Handy–Bessis bounds for the potential −3/r − 0.5r² − 0.5r³ + 0.5r⁴ (two dimensions, ℓ = 1)

A particle in two dimensions has H = ½p² + V(r), with V = −3/r − 0.5r² − 0.5r³ + 0.5r⁴ and ħ = m = 1. Its angular momentum is ℓ = 1. Bound the lowest level of this sector, E₀.

Bounds, including derived ones, are rounded outwards (lower ones down, upper ones up). Widths and widening factors come from the printed numbers.

The reduced radial function u obeys −0.5u″ + Uu = Eu, with U = 0.375r⁻² − 3r⁻¹ − 0.5r² − 0.5r³ + 0.5r⁴, and vanishes at the origin like r^(3/2). The lowest state has no node, so μₜ = ∫rᵗ Gu dr, with G = r^(3/2), are the moments of a positive measure. For a test function Gh, (H − E)Gh = GR with
  R = −0.5h″ − 1.5r⁻¹h′ + (0.5r⁴ − 0.5r³ − 0.5r² − 3r⁻¹ − E)h.
At E = E₀, ∫GRu dr = 0. Taking h = rᵗ gives
  0.5μₜ₊₄ − 0.5μₜ₊₃ − 0.5μₜ₊₂ − Eμₜ − 3μₜ₋₁ − 0.5t(t + 2)μₜ₋₂ = 0
With μ₀ = 1, in terms of E, μ₁, μ₋₁, μ₂ and μ₃,
  μ₄ = 2E + 6μ₋₁ + μ₂ + μ₃
  μ₅ = 6 + 2E + 2Eμ₁ + 9μ₋₁ + μ₂ + 2μ₃
  μ₆ = 14 + 4E + 6μ₁ + 2Eμ₁ + 15μ₋₁ + 2μ₂ + 2Eμ₂ + 3μ₃
  μ₇ = 20 + 6E + 21μ₁ + 4Eμ₁ + 24μ₋₁ + 9μ₂ + 2Eμ₂ + 5μ₃ + 2Eμ₃

Their Hankel matrix must be positive, also when weighted by r⁻¹. For instance,
  μ₂μ₄ − μ₃² = 2Eμ₂ + μ₂² + μ₂μ₃ + 6μ₂μ₋₁ − μ₃² ≥ 0
  μ₃μ₅ − μ₄² = −4E² − 4Eμ₂ + 6μ₃ − 2Eμ₃ − 24Eμ₋₁ + 2Eμ₁μ₃ − μ₂² − μ₂μ₃ − 12μ₂μ₋₁ + μ₃² − 3μ₃μ₋₁ − 36μ₋₁² ≥ 0
Where that fails, some h has R > 0, which the integral above forbids at E₀. At E = −3.6,
  h = r⁴ − 6r³ + 14r² − 15.4r + 7.6
  h′ = 4r³ − 18r² + 28r − 15.4
  h″ = 12r² − 36r + 28
  R = 0.5r⁸ − 3.5r⁷ + 9.5r⁶ − 11.7r⁵ + 8.1r⁴ − 20.7r³ + 52.6r² − 52.44r + 17.56 + 0.3r⁻¹
R is positive for r > 0, with minimum 0.20 at r ≈ 0.940. As h > 0 too, the local energy E + R/h exceeds E, and E₀ > −3.6 (Barta).
At E = −1.8,
  h = r⁴ + 300r³ − 2200r² + 5500r − 4640
  h′ = 4r³ + 900r² − 4400r + 5500
  h″ = 12r² + 1800r − 4400
  R = 0.5r⁸ + 149.5r⁷ − 1250.5r⁶ + 3700r⁵ − 3968.2r⁴ + 107r³ − 2552r² + 14250r − 16052 + 5670r⁻¹
R is positive for r > 0, with minimum 35 at r ≈ 1.75. Here h changes sign at r ≈ 2.08. Kept only where h < 0, so that hR < 0, the test function is a trial state of energy below E, so E₀ < −1.8.
The table has the best bounds found as more moments are used, each with an exactly checked h. Diagonalization guides the search for E. The interval's width is relative to the first excitation energy in this sector, E₁ − E₀ ≈ 3.12.

moments up to | matrix size | E₀ | width | seconds
r⁴ | 3 | none | — | 0.02
r⁶ | 4 | ≥ −10.4 | — | 0.04
r⁸ | 5 | [−3.3, −1.91] | 0.45 | 0.06
r¹⁰ | 6 | [−2.267, −2.11] | 0.050 | 0.06
r¹² | 7 | [−2.2404, −2.2334] | 0.0022 | 0.07
r¹⁴ | 8 | [−2.2367, −2.2347] | 6.4×10⁻⁴ | 0.08
r¹⁶ | 9 | [−2.23642, −2.23598] | 1.4×10⁻⁴ | 0.1
r²⁰ | 11 | [−2.236133, −2.236114] | 6.1×10⁻⁶ | 0.2
r²⁴ | 13 | [−2.2361203, −2.23611948] | 2.6×10⁻⁷ | 0.2

With moments up to r¹⁰: leaving out the matrix weighted by r⁻¹ widens the interval to [−2.267, 1.2], by a factor of 22. Any positive factor may multiply both the measure and the test function, which changes the recursion. With moments up to r¹⁰, and factors scaled to the diagonalized state's size:

factor | E₀ | width
exp(−r) | [−2.272, −2.227] | 0.014
exp(−2r) | [−2.255, −2.200] | 0.018
exp(−6r) | [−2.278, −1.93] | 0.11
exp(−0.4r²) | [−2.281, −2.195] | 0.028
exp(−r²) | [−2.261, −2.211] | 0.016
exp(−3r²) | [−119.6, −1.6] | 38

With the factor exp(−r),
  R = −0.5h″ + (1 − 1.5r⁻¹)h′ + (0.5r⁴ − 0.5r³ − 0.5r² − 0.5 − 1.5r⁻¹ − E)h
  0.5μₜ₊₄ − 0.5μₜ₊₃ − 0.5μₜ₊₂ − [0.5 + E]μₜ + 0.5(2t − 3)μₜ₋₁ − 0.5t(t + 2)μₜ₋₂ = 0
At E = −2.3,
  h = r⁴ − 5.3r³ + 12r² − 19.4r + 19
  h′ = 4r³ − 15.9r² + 24r − 19.4
  h″ = 12r² − 31.8r + 24
  R = 0.5r⁸ − 3.15r⁷ + 8.15r⁶ − 13.05r⁵ + 15r⁴ − 6.84r³ − 7.85r² + 10.83r − 4.1 + 0.6r⁻¹
R is positive for r > 0, with minimum 0.072 at r ≈ 1.09. Also h > 0, so E₀ > −2.3.
At E = −2.224,
  h = r⁶ − 6.3r⁵ + 10r⁴ + 9.9r³ − 51.8r² + 100.4r − 101.6
  h′ = 6r⁵ − 31.5r⁴ + 40r³ + 29.7r² − 103.6r + 100.4
  h″ = 30r⁴ − 126r³ + 120r² + 59.4r − 103.6
  R = 0.5r¹⁰ − 3.65r⁹ + 7.65r⁸ + 3.1r⁷ − 34.126r⁶ + 64.7888r⁵ − 103.91r⁴ + 152.9176r³ − 143.6532r² + 72.9396r − 18.1584 + 1.8r⁻¹
R is positive for r > 0, with minimum 0.010 at r ≈ 0.752. Here h changes sign at r ≈ 2.52, so E₀ < −2.224.

moments up to | E₀ with this factor | width | seconds
r⁴ | none | — | 0.02
r⁶ | [−3.4, −1.78] | 0.52 | 0.04
r⁸ | [−2.279, −2.04] | 0.077 | 0.05
r¹⁰ | [−2.272, −2.227] | 0.014 | 0.05
r¹² | [−2.2380, −2.227] | 0.0035 | 0.07
r¹⁴ | [−2.2380, −2.23569] | 7.4×10⁻⁴ | 0.08
r¹⁶ | [−2.23622, −2.23571] | 1.6×10⁻⁴ | 0.1
r²⁰ | [−2.2361242, −2.236103] | 6.8×10⁻⁶ | 0.2
r²⁴ | [−2.23611990, −2.2361191] | 2.6×10⁻⁷ | 0.2

Together, these bounds put E₀ in [−2.23611990, −2.23611948].

Let E* be the lowest level for ℓ = 2. With test functions r^(5/2) exp(−r) h,
  R = −0.5h″ + (1 − 2.5r⁻¹)h′ + (0.5r⁴ − 0.5r³ − 0.5r² − 0.5 − 0.5r⁻¹ − E)h
  0.5μₜ₊₄ − 0.5μₜ₊₃ − 0.5μₜ₊₂ − [0.5 + E]μₜ + 0.5(2t − 1)μₜ₋₁ − 0.5t(t + 4)μₜ₋₂ = 0
  μ₄ = 1 + 2E + μ₋₁ + μ₂ + μ₃
  μ₅ = 2E + μ₁ + 2Eμ₁ + 6μ₋₁ + μ₂ + 2μ₃
  μ₆ = 13 + 4E − 2μ₁ + 2Eμ₁ + 7μ₋₁ + 3μ₂ + 2Eμ₂ + 3μ₃
At E = −0.28,
  h = r⁶ − 14r⁵ + 73r⁴ − 170r³ + 178r² − 120r + 120.9
  h′ = 6r⁵ − 70r⁴ + 292r³ − 510r² + 356r − 120
  h″ = 30r⁴ − 280r³ + 876r² − 1020r + 356
  R = 0.5r¹⁰ − 7.5r⁹ + 43r⁸ − 114.5r⁷ + 137.28r⁶ − 55.42r⁵ − 77.61r⁴ + 607.45r³ − 1692.61r² + 2078.4r − 1154.598 + 239.55r⁻¹
R is positive for r > 0, with minimum 0.15 at r ≈ 1.39. Also h > 0, so E* > −0.28.
At E = −0.1,
  h = r⁶ − 35r⁴ + 100r³ − 56r² + 28r − 161
  h′ = 6r⁵ − 140r³ + 300r² − 112r + 28
  h″ = 30r⁴ − 420r² + 600r − 112
  R = 0.5r¹⁰ − 0.5r⁹ − 18r⁸ + 67.5r⁷ − 60.9r⁶ − 2.5r⁵ − 82.5r⁴ − 96r³ + 912.9r² − 1145.2r + 414.4 + 10.5r⁻¹
R is positive for r > 0, with minimum 0.18 at r ≈ 0.987. Here h changes sign at r ≈ 2.58, so E* < −0.1.
Moments up to r²⁴ put E* in [−0.1857205, −0.1857177], and E* − E₀ in [2.05039898, 2.05040220].